Sturmian bounds for H₈⁷⁺ as a piece of the triangular lattice

Nuclei 1–8, each of charge 1, are fixed in the xy plane at (0,0), (2,0), (3,1), (4,0), (4,2), (5,1), (6,2) and (8,2), with x in units of 0.4 and y in units of 0.4√3. An electron in ℝ³, at distances r₁, …, r₈ from them, has H = −½Δ − 1/r₁ − … − 1/r₈ in atomic units. We enclose its ground energy E.

Bounds are rounded outwards (lower ones down, upper ones up), and the ratios Mv/v up for E's lower bound and down for its upper one. Gaps and percentages of −E come from the printed bounds.

The point group C₂h makes the sites within {1,8}, {2,7}, {3,6} and {4,5} equivalent. The table gives the distances Rᵢⱼ, the potential of the other charges Zⱼ, and ⟨H⟩ (rounded up) in each nucleus's own 1s orbital. Distances, overlaps and matrices are shown rounded, but used unrounded.
site | to 1 | to 2 | to 3 | to 4 | to 5 | to 6 | to 7 | to 8 | Σ Zⱼ/Rᵢⱼ | 1s energy
1 | 0 | 0.8 | 1.39 | 1.6 | 2.12 | 2.12 | 2.77 | 3.49 | 4.19 | −4.01
2 | 0.8 | 0 | 0.8 | 0.8 | 1.6 | 1.39 | 2.12 | 2.77 | 5.93 | −4.86
3 | 1.39 | 0.8 | 0 | 0.8 | 0.8 | 0.8 | 1.39 | 2.12 | 6.92 | −5.36
4 | 1.6 | 0.8 | 0.8 | 0 | 1.39 | 0.8 | 1.6 | 2.12 | 6.19 | −5.06
Site 3 gives E ≤ −5.36, and merging all 8 units of charge gives E ≥ −32.

In the inner product of −½Δ + k²/2, k/rᵢ = Σₙ Pᵢₙ/n, where Pᵢₙ projects on the n² Sturmians of shell n about site i (hydrogen orbitals, all with exponent k). So H ≥ −k²/2 exactly when K = Σ ZᵢPᵢₙ/n is at most k (Birman–Schwinger). Past shell N, replacing 1/n by 1/(N+1) raises K and gives a lower bound on E, while replacing it by 0 gives an upper bound. As Σₙ Pᵢₙ = 1, either leaves a finite matrix.

For N = 1, K ≤ 4 + ½Σ ZᵢPᵢ₁, and that sum's nonzero eigenvalues are those of Mᵢⱼ = S(Rᵢⱼ)Zⱼ, with the overlap S(R) = (1+kR)e^(−kR). For a positive v, the top one lies between the least and greatest (Mv)ᵢ/vᵢ (Collatz–Wielandt). At k = 4.8, S(0.8) = 0.104, S(1.39) = 0.0099, S(1.6) = 0.0040 and the rest are under 0.0005. Here are M, with its columns summed over equivalent sites, and a v:
M | 1,8 | 2,7 | 3,6 | 4,5 | v | Mv/v
1 | 1.000 | 0.104 | 0.010 | 0.004 | 1 | 1.119
2 | 0.104 | 1.000 | 0.114 | 0.108 | 1 | 1.327
3 | 0.010 | 0.114 | 1.104 | 0.208 | 1 | 1.437
4 | 0.004 | 0.108 | 0.208 | 1.010 | 1 | 1.331
So K ≤ 4 + 1.437/2 ≤ 4.8, and E ≥ −11.52.
For the upper bound, K ≥ Σ ZᵢPᵢ₁. At k = 2.5, S(0.8) = 0.406, S(1.39) = 0.140, S(1.6) = 0.092, S(2.12) = 0.032, S(2.77) = 0.0078 and S(3.49) = 0.0016. Here are M, with its columns summed over equivalent sites, and a v:
M | 1,8 | 2,7 | 3,6 | 4,5 | v | Mv/v
1 | 1.002 | 0.414 | 0.171 | 0.123 | 2 | 2.651
2 | 0.414 | 1.032 | 0.546 | 0.498 | 4 | 2.679
3 | 0.171 | 0.546 | 1.406 | 0.812 | 6 | 2.503
4 | 0.123 | 0.498 | 0.812 | 1.140 | 5 | 2.561
So K reaches 2.503 ≥ 2.5, and E ≤ −3.125.

More shells, with k tuned, give these bounds in interval arithmetic. Only functions invariant under C₂h are needed, as the ground state is positive.
N | functions | tail 8/(N+1) | lower | upper | gap/(−E) | time
1 | 4 | 4 | −11.0 | −3.2 | 111% | 20 ms
2 | 16 | 8/3 | −7.92 | −4.98 | 42% | 10 ms
3 | 40 | 2 | −7.30 | −6.05 | 18% | 20 ms
4 | 80 | 8/5 | −7.12 | −6.60 | 7.4% | 20 ms
6 | 224 | 8/7 | −7.056 | −6.978 | 1.1% | 60 ms
8 | 480 | 8/9 | −7.046 | −7.024 | 0.31% | 0.2 s
12 | 1456 | 8/13 | −7.0414 | −7.0358 | 0.080% | 2.1 s
13 | 1820 | 4/7 | −7.0410 | −7.0365 | 0.064% | 3.3 s
From N = 8 to 13 the gap falls like N^−3.3. The upper bound passes site 3's −5.36 by N = 3. An uncertified Ritz calculation in 380 Gaussians gives −7.0392.

A cut only misprices the weight beyond it. Here, uncertified, are the N = 13 trial state's weights ⟨Pᵢₙ⟩ in percent, the Gaussians' ⟨1/rᵢ⟩ = −∂E/∂Zᵢ, and the same derivative of the N = 2 lower bound.
site | n=1 | 2 | 3 | 4 | 5 | 6 | n>6 | ⟨1/rᵢ⟩ | at N=2
1 | 0.9 | 5.6 | 18.0 | 29.5 | 25.4 | 11.9 | 8.7 | 0.601 | 1.01
2 | 11.2 | 27.0 | 32.9 | 19.0 | 6.2 | 1.9 | 1.8 | 1.01 | 1.32
3 | 39.3 | 42.1 | 15.4 | 2.0 | 0.6 | 0.2 | 0.4 | 1.58 | 1.87
4 | 22.5 | 40.7 | 27.3 | 7.0 | 1.4 | 0.4 | 0.7 | 1.29 | 1.57
So ⟨−½Δ⟩ ≈ −7.039 + 2×0.601 + 2×1.01 + 2×1.58 + 2×1.29 ≈ 1.9. Cutting only some sites from 8 shells to 2 drops the lower bound from −7.046 to −7.555 for {1,8} (7.2% of −E), −7.207 for {2,7} (2.3%), −7.101 for {4,5} (0.78%) and −7.068 for {3,6} (0.31%).

Changing the charge of {3,6}, at N = 8:
charge | E
0.25 | [−4.909, −4.890]
0.5 | [−5.568, −5.550]
0.75 | [−6.280, −6.261]
1 | [−7.046, −7.024]
1.25 | [−7.864, −7.835]
1.5 | [−8.733, −8.694]
E is concave in it, with slope −2⟨1/r₃⟩. So the chords from 1 to 0.75 and 1.25 prove 1.4 ≤ ⟨1/r₃⟩ ≤ 1.68.